Ground-state conditions on ⟨X⟩ for the transverse-field Ising ferromagnet on the trellis lattice with the diagonals of its squares, J = (−0.5, −0.8, −1, −1), h = 2.5

Spins 1/2 with Pauli matrices X, Y, Z sit on the infinite trellis lattice with the diagonals of its squares. Its 2D cell has two sites (A1, A2), and A1(1,0) is A1 shifted by (1,0) cells. Each cell's seven bonds form four symmetry classes:
class 1, J₁ = −0.5: A1–A1(1,0), A2–A2(1,0) (making chains)
class 2, J₂ = −0.8: A1–A2(0,−1), A1–A2(1,−1) (making chains)
class 3, J₃ = −1: A1–A2 (making dimers)
class 4, J₄ = −1: A1–A2(1,0), A1–A2(−1,0) (diagonals, making chains)
H = Σ J ZᵢZⱼ − h Σ Xᵢ counts each bond once, with h = 2.5. Bound x, the mean of ⟨X⟩ over the sites, from both sides, for every periodic state that has the least energy per site, e.

Bounds and ranges are rounded outwards (lower ends down, upper ends up). Widths and percentages come from the printed numbers.

Let z₁, z₂, z₃, z₄ be the means of ⟨ZZ⟩ over each class and x that of ⟨X⟩ over the sites. Then e = −0.5 z₁ − 0.8 z₂ − 0.5 z₃ − z₄ − 2.5 x. A ground state is stationary, ⟨[H, O]⟩ = 0 for any local O. It is also stable, ⟨P†[H, P]⟩ ≥ 0, as no local operator P can lower its energy (Bratteli–Kishimoto–Robinson). Both conditions are linear in the state, so they survive averaging over symmetries.

Call A1 site 0 and its neighbours A1(1,0), A1(−1,0), A2(0,−1), A2(1,−1), A2, A2(1,0), A2(−1,0) sites 1 to 7. Then
  [H, Z₀]/2i = 2.5 Y₀
  [H, Y₀]/2i = −2.5 Z₀ + 0.5 X₀Z₁ + 0.5 X₀Z₂ + 0.8 X₀Z₃ + 0.8 X₀Z₄ + X₀Z₅ + X₀Z₆ + X₀Z₇
For P = aZ₀ + ibY₀, stability reads a²(2.5 x) + 2ab(2.5) + b²(2.5 x + z₁ + 1.6 z₂ + z₃ + 2z₄) ≥ 0 for all real a and b. So x > 0 and, since |⟨ZZ⟩| ≤ 1, the determinant gives 2.5 x² + 5.6 x ≥ 2.5. That alone proves x ≥ 0.381.
Stationarity of Y₀Z₁, with equivalent strings merged, is
  0.5 x + 2.5 ⟨Y₀Y₁⟩ − 2.5 z₁ + 0.5 ⟨X₀Z₁Z₂⟩ + 0.8 ⟨X₀Z₁Z₃⟩ + 0.8 ⟨X₀Z₁Z₄⟩ + ⟨X₀Z₁Z₅⟩ + ⟨X₀Z₁Z₆⟩ + ⟨X₀Z₁Z₇⟩ = 0.

Any state bounds e from above. These repeat a unit along the given cell vectors, perhaps with commuting or disjoint gates on top, so that interval arithmetic can evaluate them on the infinite lattice.
optimized unit | repeated by | e ≤
two unentangled spins | (1,0) (0,1) | −3.3580
two spins with 7 commuting gates exp(−iθSᶻSᶻ), one a bond, in local axes | (1,0) (0,1) | −3.3632
one 16-site cluster | (3,1) (2,−2) | −3.3618
one 16-site cluster joined by three 4-site gates | (3,1) (2,−2) | −3.3629

The matrix ⟨P†Q⟩ over any list of operators is positive semidefinite in every state. A ground state averaged over symmetries keeps its energy, so entries can be equated under translations and 4 point operations, and many vanish or coincide by spin symmetries and time reversal. Optimizing over the remaining entries, or moments, is a semidefinite program, whose dual certificate is verified in interval arithmetic. The list is centred on A1, with 1 included, and reach is the sum of an operator's sites' distances from the centre, in bonds. This positivity uses X, Y, Z to reach 2 (66); H's own bond strings to reach 4 (56); other Pauli strings on bonds to reach 2 (128). Stability uses X, Y, Z to reach 1 (24); bond strings to reach 1 (63). The equations come from those short products O of two listed operators whose commutator needs no new moment. Each row minimizes and maximizes x, and also e where no trial energy is assumed.
row | constraints | moments | equations | x | width, of the possible 2 | e | seconds for x
1 | positivity, and e at most the unentangled state's | 1256 | 0 | 0.393 to 0.542 | 7.5% | ≥ −3.3716 | 2
2 | positivity, and e at most the best trial state's | 1256 | 0 | 0.409 to 0.526 | 5.9% | ≥ −3.3716 | 2
3 | positivity and stationarity, with no trial state | 1256 | 20 | −0.939 to 0.884 | 91% | −3.3713 to 2.7503 | 2
4 | row 3, and stability for P on one site | 1256 | 20 | 0.445 to 0.884 | 22% | −3.3712 to −2.5252 | 3
5 | row 3, and stability for sums of one-site operators | 1256 | 20 | 0.447 to 0.875 | 21% | −3.3712 to −2.6616 | 3
6 | row 5, with bond strings in those sums | 1402 | 56 | 0.454 to 0.864 | 21% | −3.3707 to −2.7534 | 6
7 | row 6 without stationarity | 1402 | 0 | 0.454 to 0.872 | 21% | −3.3711 to −2.7332 | 6
8 | row 6, and e at most the best trial state's | 1402 | 56 | 0.454 to 0.480 | 1.3% | ≥ −3.3707 | 5
9 | row 8 with longer lists | 3526 | 256 | 0.454 to 0.471 | 0.85% | ≥ −3.3679 | 53

Row 9 takes X, Y, Z to reach 3 (129); H's own bond strings to reach 5 (98) for positivity and X, Y, Z to reach 2 (66) for stability. The trial energy alone (row 2) leaves a window of 0.117, stability and stationarity alone (row 6) leave 0.41, and together (row 8) they leave 0.026. With no wavefunction at all, the conditions prove e ≤ −2.7534, which is weaker than even the unentangled state.

The rows' certificates aren't printed. Row 9 gives the best lower bound on e, and a trial state the best upper one. So −3.3679 ≤ e ≤ −3.3632, which is 0.0052 to 0.0099 below the unentangled state's −3.3580. Quantum Monte Carlo on 960 sites at temperature 1/10 gives an uncertified −3.3640 ± 0.0008.
The result is 0.454 ≤ x ≤ 0.471, from row 9. The unentangled state has 0.446, which is ruled out, and the best trial state has 0.455. Row 8 also bounds other symmetry-averaged means:
mean | proved range
z₁ | 0.770 to 0.794
z₂ | 0.769 to 0.796
z₃ | 0.774 to 0.797
ZZ on A1–A2(−1,−1) (2 steps apart) | 0.760 to 0.793
ZZ on A1–A1(0,1) (2 steps apart) | 0.760 to 0.793
ZZ on A1–A2(−2,−1) (3 steps apart) | 0.739 to 0.801

At other fields, row 6 needs no trial state to give:
h | x | e | width of e's range, relative to its lower end
1 | 0.179 to 0.699 | −2.8896 to −1.3307 | 54%
1.5 | 0.269 to 0.765 | −3.0024 to −1.8136 | 40%
2 | 0.361 to 0.821 | −3.1621 to −2.2846 | 28%
3 | 0.550 to 0.898 | −3.6293 to −3.2238 | 11%
3.5 | 0.648 to 0.923 | −3.9400 to −3.6974 | 6.2%
4.5 | 0.839 to 0.954 | −4.7176 to −4.6560 | 1.3%